The order of the low levels of two electrons on charges 5/2 and 2 at R = 0.5 bohr

Two electrons move in the continuum around fixed point charges: X(1) and X(2) are a distance R apart, where R = 0.5. In atomic units Ĥ = h₁ + h₂ + 1/r₁₂, with h = −∇²/2 − (5/2)/r_X(1) − 2/r_X(2). Energies omit the Coulomb energy among the centres, 5/0.5 = 10. The point group is C∞v, of whose rotations about the z axis only multiples of 45° are used to sort the states. Levels are numbered 1¹Σ⁺, 2¹Σ⁺, … in each sector. How much of their order can be proved?

Bounds are rounded outwards (lower ones down, upper ones up). Gaps come from the printed numbers.

The states of h below −0.52 are counted by the eigenvalues above 1 of its Birman–Schwinger kernel. Expanding that in 1300 Sturmians, with a bound on the rest, shows that eigenvalue number 31 is at most 0.909, so there are only 30: 10×σ + 6×π + 3×δ + φ. Gaussian orbitals |i⟩ approximate those, and 4×σ + 3×π + δ more allow for correlation. Bounds on their residuals prove h ≥ Σ eᵢ|i⟩⟨i| − 0.52(1 − P), where P projects on all 42. These are the main ones used below, with their radius about the centre of charge, their mean inverse distance from each kind of centre (which shows where they sit) and their e:

orbital | √⟨r²⟩ | ⟨1/r_X(1)⟩ | ⟨1/r_X(2)⟩ | e
1σ | 0.537 | 2.76 | 2.43 | −7.102
2σ | 1.05 | 1.42 | 1.49 | −2.926
1π | 1.30 | 1.01 | 0.99 | −2.375
3σ | 1.73 | 0.87 | 0.82 | −2.101
4σ | 2.7 | 0.57 | 0.58 | −1.226
5σ | 2.4 | 0.52 | 0.52 | −1.145
2π | 2.5 | 0.51 | 0.51 | −1.134
1δ | 2.5 | 0.49 | 0.48 | −1.109
3π | 3.1 | 0.47 | 0.46 | −1.079
6σ | 3.6 | 0.42 | 0.40 | −0.992

Without repulsion a configuration has its bare energy, the sum of its e. A state with an electron outside P is only known to lie above −7.102 − 0.52 = −7.622, a ceiling on every bound from these orbitals. Bazley's projection restores part of the repulsion: by Cauchy–Schwarz, 1/r₁₂ is at least the operator that is (Q r₁₂ Q)⁻¹ on a set Q of configurations and 0 elsewhere, so that replacement lowers every level. Here Q holds all 1764 products, and the true Ĥ in the same space gives upper bounds (16 s). Each gap is relative to the level's distance below the one-electron ion at −7.101.

level | leading configuration (uncertified) | its bare energy | lower | upper | gap
1¹Σ⁺ | (1σ)² 98% | −7.102 − 7.102 = −14.204 | −12.485 | −12.372 | 2.1%
1³Σ⁺ | 1σ 2σ 97% | −7.102 − 2.926 = −10.028 | −9.077 | −9.061 | 0.82%
2¹Σ⁺ | 1σ 2σ 90% | −7.102 − 2.926 = −10.028 | −8.834 | −8.781 | 3.2%
1³Π | 1σ 1π 96% | −7.102 − 2.375 = −9.477 | −8.657 | −8.646 | 0.71%
1¹Π | 1σ 1π 91% | −7.102 − 2.375 = −9.477 | −8.560 | −8.535 | 1.7%
2³Σ⁺ | 1σ 3σ 97% | −7.102 − 2.101 = −9.203 | −8.559 | −8.548 | 0.76%
3¹Σ⁺ | 1σ 3σ 91% | −7.102 − 2.101 = −9.203 | −8.478 | −8.441 | 2.8%
3³Σ⁺ | 1σ 4σ 89% | −7.102 − 1.226 = −8.328 | −7.890 | −7.879 | 1.4%
4¹Σ⁺ | 1σ 4σ 74% | −7.102 − 1.226 = −8.328 | −7.844 | −7.821 | 3.2%
4³Σ⁺ | 1σ 5σ 88% | −7.102 − 1.145 = −8.247 | −7.801 | −7.786 | 2.2%
5¹Σ⁺ | 1σ 5σ 87% | −7.102 − 1.145 = −8.247 | −7.799 | −7.783 | 2.3%
2³Π | 1σ 2π 71% | −7.102 − 1.134 = −8.236 | −7.795 | −7.782 | 1.9%
2¹Π | 1σ 2π 88% | −7.102 − 1.134 = −8.236 | −7.794 | −7.780 | 2.1%
3³Π | 1σ 3π 69% | −7.102 − 1.079 = −8.181 | −7.789 | −7.780 | 1.3%
1³Δ | 1σ 1δ 88% | −7.102 − 1.109 = −8.211 | −7.783 | −7.770 | 1.9%
1¹Δ | 1σ 1δ 88% | −7.102 − 1.109 = −8.211 | −7.782 | −7.769 | 1.9%
3¹Π | 1σ 3π 76% | −7.102 − 1.079 = −8.181 | −7.764 | −7.750 | 2.2%
5³Σ⁺ | 1σ 6σ 87% | −7.102 − 0.992 = −8.094 | −7.759 | −7.746 | 2.0%

The same calculation puts every other level at −7.737 or above, so exactly 5·1 + 4·2 + 5·3 + 4·6 = 52 states lie lower, counting each level's spin and spatial degeneracy. The proved order is 1¹Σ⁺ < 1³Σ⁺ < 2¹Σ⁺ < 1³Π < {1¹Π, 2³Σ⁺} < 3¹Σ⁺ < 3³Σ⁺ < 4¹Σ⁺ < {4³Σ⁺, 5¹Σ⁺, 2³Π, 2¹Π, 3³Π, 1³Δ, 1¹Δ} < {3¹Π, 5³Σ⁺}, with chains of overlapping enclosures in braces. Within braces, 4³Σ⁺ lies below 1³Δ and 1¹Δ; 5¹Σ⁺ lies below 1¹Δ.

Separate Temple–Lehmann bounds with correlated Gaussians narrow 1¹Σ⁺ to [−12.37925432, −12.37924956], 1³Σ⁺ to [−9.063526, −9.063279] and 1³Π to [−8.647966, −8.647749].

Where one configuration makes up at least half of both a triplet and a singlet of the same symmetry, the best of these enclosures test Hund's rule. The means are those of the pure configuration in each spin:

configuration | levels | ⟨r₁₂⟩ | ⟨1/r₁₂⟩ | singlet − triplet | lower level
1σ 2σ | 1³Σ⁺, 2¹Σ⁺ | 1.18, 0.972 | 1.01, 1.43 | [0.229279, 0.282526] | triplet
1σ 1π | 1³Π, 1¹Π | 1.35, 1.24 | 0.882, 1.07 | [0.087749, 0.112966] | triplet
1σ 3σ | 2³Σ⁺, 3¹Σ⁺ | 1.70, 1.67 | 0.687, 0.836 | [0.070, 0.118] | triplet
1σ 4σ | 3³Σ⁺, 4¹Σ⁺ | 2.61, 2.59 | 0.483, 0.558 | [0.035, 0.069] | triplet
1σ 5σ | 4³Σ⁺, 5¹Σ⁺ | 2.33, 2.33 | 0.509, 0.517 | [−0.013, 0.018] | undecided
1σ 2π | 2³Π, 2¹Π | 2.36, 2.36 | 0.501, 0.508 | [−0.012, 0.015] | undecided
1σ 3π | 3³Π, 3¹Π | 2.96, 2.94 | 0.432, 0.478 | [0.016, 0.039] | triplet
1σ 1δ | 1³Δ, 1¹Δ | 2.43, 2.42 | 0.484, 0.489 | [−0.012, 0.014] | undecided